Seven pairs in 14 random-matrix levels, with constant pairing

A grain has 14 twofold levels at ε₁, …, ε₁₄ = 0, 0.6, 3.4, 4.4, 5, 5.5, 6.7, 7.7, 8.9, 9.6, 10.6, 12.2, 12.6, 13. With b_i† creating a pair in level i and n_i = b_i†b_i = 0 or 1, H = Σ 2ε_i n_i − Σ G_ij b_i†b_j, where G_ij = 0.8 for all i and j. Bound the lowest energy E of 14 electrons that are all paired (3,432 states).

Bounds are rounded outwards (lower ones down, upper ones up). Gaps come from the printed numbers.

The best single filling of seven levels gives E ≤ 51.2 − 5.6 = 45.6. Second-order perturbation theory lowers that by 0.8²/2 + 0.8²/4.4 + 0.8²/4.4 + 0.8²/5.4 + … (49 terms) ≈ 2.971, to 42.629, which the bounds below show to be over E. ⟨H⟩ is linear in the positive matrix P_ij = ⟨b_i†b_j⟩ of trace 7, and a single pair's energies are ≥ −3.07, 0.65, 4.92, 7.80, …, so E ≥ 7·(−3.07) = −21.49. Yang's cap of 7·8/14 = 4 on P's eigenvalues gives E ≥ 4·(−3.07) + 3·0.65 ≥ −10.33.

Projected BCS gives E ≤ 35.769 and diagonalization gives E ≤ 35.689, a gain of 9.911 on the single filling, and gaps are shares of that. Minimizing ⟨H⟩ under more and more conditions that every state obeys (⪰ 0 marks a Gram matrix) gives lower bounds:
(1) P ⪰ 0, ⟨n_i⟩ ≤ 1 and Σ⟨n_i⟩ = 7 (105 moments, 40 ms): E ≥ −6.365, gap 424%. This optimum has |P(1,2)| = 1.00, above √((1 − ⟨n₁⟩)(1 − ⟨n₂⟩)) = √((1 − 1.00)(1 − 1.00)), which (2) forbids.
(2) Holes, ⟨b_i b_j†⟩ ⪰ 0 (105 moments, 40 ms): E ≥ 20.769, gap 151%.
(3) Positive density matrices for all 91 sets of two levels (196 moments, 0.3 s): E ≥ 20.769, no gain to these digits.
(4) ⟨n_i n_j⟩ ⪰ 0 and Σ_j ⟨n_i n_j⟩ = 7⟨n_i⟩ (196 moments, 0.2 s): E ≥ 35.315, gap 3.8%.
(5) The 28 matrices ⟨m b_i†b_j + (1 − m) b_j b_i†⟩ ⪰ 0, with m = n_k or 1 − n_k and i, j ≠ k (196 moments, 0.3 s): E ≥ 35.315, no gain to these digits.
(6) Both halves of (5) separately, with Σ_(k≠i,j) ⟨n_k b_i†b_j⟩ = 6 P_ij for i ≠ j (1,288 moments, 2 s): E ≥ 35.330, gap 3.6%.
At (5), dropping (2) gives 35.199, (3) gives 22.565 and (4) gives 30.292.

Some of the moments at some of these optima (uncertified), beside the trial states':
optimum | (1) | (2) | (4) | projected BCS | diagonalization
⟨n₁⟩ | 1.00 | 0.74 | 0.93 | 0.93 | 0.93
⟨n₄⟩ | 1.00 | 0.50 | 0.80 | 0.79 | 0.80
⟨n₅⟩ | 0.82 | 0.50 | 0.76 | 0.75 | 0.76
⟨n₆⟩ | 0.65 | 0.50 | 0.72 | 0.71 | 0.71
⟨n₇⟩ | 0.41 | 0.50 | 0.58 | 0.57 | 0.58
⟨n₈⟩ | 0.29 | 0.50 | 0.43 | 0.44 | 0.43
⟨n₉⟩ | 0.21 | 0.50 | 0.29 | 0.30 | 0.30
⟨n₁₀⟩ | 0.18 | 0.50 | 0.23 | 0.24 | 0.24
⟨n₁₁⟩ | 0.14 | 0.50 | 0.17 | 0.18 | 0.18
⟨n₁₄⟩ | 0.09 | 0.31 | 0.10 | 0.10 | 0.09
P(7,1) | 0.64 | 0.36 | 0.12 | 0.14 | 0.13
P(7,6) | 0.51 | 0.50 | 0.25 | 0.25 | 0.25
P(7,8) | 0.35 | 0.50 | 0.34 | 0.28 | 0.29
P(7,9) | 0.29 | 0.50 | 0.28 | 0.26 | 0.26
P(7,14) | 0.19 | 0.39 | 0.15 | 0.17 | 0.16
P's top eigenvalue | 7.00 | 6.18 | 2.74 | 2.74 | 2.73

So E is 35.330 to 35.689, with the lower bound from step (6), whose own certificate isn't printed. Other sectors are bounded by separate runs of step (6) and of the trial states. With levels 7 and 8 blocked by single electrons (energy 6.7 + 7.7) and six pairs in the rest, the total is 43.322 to 43.556. Breaking that pair changes the energy by 7.633 to 8.226, against 1 without interaction. With levels 6 and 8 blocked by single electrons (energy 5.5 + 7.7) and six pairs in the rest, the total is 43.958 to 44.211. Breaking that pair changes the energy by 8.269 to 8.881, against 2.2 without interaction.